Gap of a valence-bond solid of spins 3, 5/2 and 7/2

An infinite chain repeats the sites A, B, C, of spins 3, 5/2, 7/2. H = Σhᵢ has P(9/2) + P(11/2) on AB, 3P(4) + 2P(5) + 3P(6) on BC and P(7/2) + 2P(9/2) + 2P(11/2) + 3P(13/2) on CA, where P(J) projects two neighbours on total spin J. Bound the bulk gap Δ.

All bounds are rounded outwards (lower ones down, upper ones up). The percentage width comes from the printed bounds, as does the percentage after “at least”, which is rounded down.

The ground state Ω has n = 2, 3, 4 spin-½ singlets on AB, BC, CA, which caps J at 7/2, 3, 5/2, and is unique by the AKLT argument. With x = Sᵢ·Sᵢ₊₁:
AB: J = 1/2, 3/2, 5/2, 7/2, 9/2, 11/2 has x = −10, −17/2, −6, −5/2, 2, 15/2, so h = −(x + 10)(2x + 17)(x + 6)(2x + 5)(4x − 33)/453600
BC: J = 1, 2, 3, 4, 5, 6 has x = −45/4, −37/4, −25/4, −9/4, 11/4, 35/4
CA: J = 1/2, 3/2, 5/2, 7/2, 9/2, 11/2, 13/2 has x = −27/2, −12, −19/2, −6, −3/2, 4, 21/2

Upper bounds. The single mode ΣuᵢSᵢᶻΩ is orthogonal to Ω. Sᵢᶻ raises a bond's total spin J by at most 1, so the bond costs K|uᵢ − uᵢ₊₁|², with K the product of the top J's probability, the mean squared matrix element and the first penalty. Correlations are ⟨SᵢᶻSⱼᶻ⟩ = (Sᵢ+1)(Sⱼ+1)/3 times −n/(n+2) for each bond between.
bond | J: probability | squared element | K | −n/(n+2)
AB | 1/2: 1/5, 3/2: 8/25, 5/2: 54/175, 7/2: 6/35 | 7/2 → 9/2: 55/54 | 11/63 | −1/2
BC | 1: 2/5, 2: 2/5, 3: 1/5 | 3 → 4: 165/112 | 99/112 | −3/5
CA | 1/2: 5/14, 3/2: 3/7, 5/2: 3/14 | 5/2 → 7/2: 44/21 | 22/49 | −2/3
For uᵢ = (−1)ⁱ a cell has energy 10637/1764 and squared norm 115/2, so Δ ≤ 0.105. Multiplying uᵢ by 3, 1, 0 on A, B, C changes these to 54461/7056 and 2315/24, so Δ ≤ 0.0801. Optimizing a plane wave that alters Ω's matrix-product tensors on 1, 2 sites (35, 211 parameters, 0.2 s) gives Δ ≤ 0.0799, 0.0541 at a phase per cell of π. On 1 site, waves with Sᶻ = 0, 1, 2 give 0.0799, 0.0799, 0.249.

On three sites the penalized spins of the two bonds overlap by 6j symbols. The lowest sectors of h₁ + h₂ with several states in which both bonds can be penalized:
sites | total spin | bond spins | overlaps | least nonzero level
ABC | 3 | 9/2,11/2 × 4,5,6 | [[74√3/231,43√22/924,√910/924], [√195/77,√1430/924,√14/924]] | 0.5207
ABC | 4 | 9/2,11/2 × 4,5,6 | [[6√65/77,109√110/2772,5√70/396], [5√273/231,5√462/924,√6/132]] | 0.2254
ABC | 5 | 9/2,11/2 × 4,5,6 | [[29√210/924,√385/33,5√10/66], [5√6/22,5√11/66,√14/66]] | 3024E⁵ − 30240E⁴ + 107154E³ − 156564E² + 78130E − 3549 = 0, E = 0.05033
ABC | 6 | 9/2,11/2 × 4,5,6 | [[−√6/132,3√22/22,√210/33], [2√15/11,2√55/33,√21/33]] | 72E⁴ − 720E³ + 2495E² − 3362E + 1260 = 0, E = 0.5952
BCA | 1 | 4 × 7/2 | [[√5/7]] | 6/7
BCA | 2 | 4,5 × 7/2,9/2 | [[17√15/105,√30/21], [8√10/105,√5/42]] | 0.4117
BCA | 3 | 4,5,6 × 7/2,9/2,11/2 | [[13√330/462,74√3/231,√195/77], [5√5/21,43√22/924,√1430/924], [√1001/231,√910/924,√14/924]] | 0.08019
BCA | 4 | 4,5,6 × 7/2,9/2,11/2,13/2 | [[−43√30/2310,179√15/1155,17√105/385,√42/66], [47√2145/3465,101√4290/13860,167√30030/180180,√3003/2574], [√1365/99,√2730/396,7√390/5148,√39/2574]] | 0.6312
CAB | 2 | 7/2,9/2 × 9/2,11/2 | [[47√22/462,√(8/693)], [10√11/231,√77/462]] | 12348E⁴ − 61740E³ + 107660E² − 76538E + 18271 = 0, E = 0.4968
CAB | 3 | 7/2,9/2,11/2 × 9/2,11/2 | [[2√110/33,4√286/231], [85/231,5√65/462], [5√65/462,1/77]] | 0.2137
CAB | 4 | 7/2,9/2,11/2,13/2 × 9/2,11/2 | [[38√78/693,4√910/231], [65√39/693,5√455/462], [277√273/18018,√65/143], [√2730/1287,√26/858]] | 0.04687
CAB | 5 | 7/2,9/2,11/2,13/2 × 9/2,11/2 | [[−√182/462,2√130/33], [20/33,5√35/66], [31√182/858,2√130/143], [√390/143,√546/858]] | 0.4630
Over all sectors, listed or not, the nonzero levels are at least 0.0503 on ABC; 0.0801 on BCA; 0.0468 on CAB. As H² ≥ Σ(hᵢ + hᵢ₊₁)² − Σhᵢ², and h² is at most its largest weight times h, H² ≥ γH holds with γ, set by CA, equal to 0.0801 + 0.0468 − 3, which is not positive.

Lower bounds. Let εₘ be the least nonzero level of m consecutive terms with open ends. Terms more than 1 apart commute, so their products are ≥ 0, and ‖h‖ ≤ 3. Squaring the block and adding its translates, as Knabe did, then gives Δ ≥ (mεₘ − 3)/(m − 1), which no length below makes positive. More flexibly, a semidefinite program makes Σᵢⱼhᵢhⱼ/(m − |i − j|) − γΣhᵢ/m + Y⊗1 − 1⊗Y ≥ 0 on the block, where Y acts on the excited states of m − 1 terms, within each total spin. Over all translates Y cancels and only distant products are missing, so H² ≥ γH and Δ ≥ γ.
m | largest matrix | εₘ ≥ | its total spin and sites | unknowns in Y | γ | seconds
2 | 6 | 0.0468 | 4, CAB | 9 | fails (≈ −1.3) | 0.09
3 | 34 | 0.0429 | 3/2, CABC | 252 | fails (≈ −0.16) | 1
4 | 198 | 0.0522 | 9/2, ABCAB | 8119 | 0.0227 | 118

What mattered at m = 4. Each version of that inequality is limited by a worst block state (uncertified), whose products at distance 0, 1, … add up to about the best γ, in units of its energy. With Y = 0 it has 18, 52, 24, 6% of its energy on successive terms, whereas Y forces equal shares, on average over where the block starts.
version | % of its energy in the leading parts of h | products by distance | γ
Y = 0 | CA(7/2): 39, AB(9/2): 19, BC(4): 17, CA(9/2): 12, the rest: 13 | 1.546, −2.095, 0.221, 0.003 | none
no products beyond distance 1 | CA(7/2): 24, AB(9/2): 24, BC(4): 18, CA(9/2): 13, the rest: 21 | 1.615, −2.054 | none
full | CA(7/2): 35, AB(9/2): 33, BC(4): 14, CA(9/2): 7, the rest: 11 | 1.4083, −1.6206, 0.2264, 0.0086 | 0.0227

So 0.0227 ≤ Δ ≤ 0.0541, a width of 58% of the upper bound. The bound from the best explicit u above is too high by at least 48%.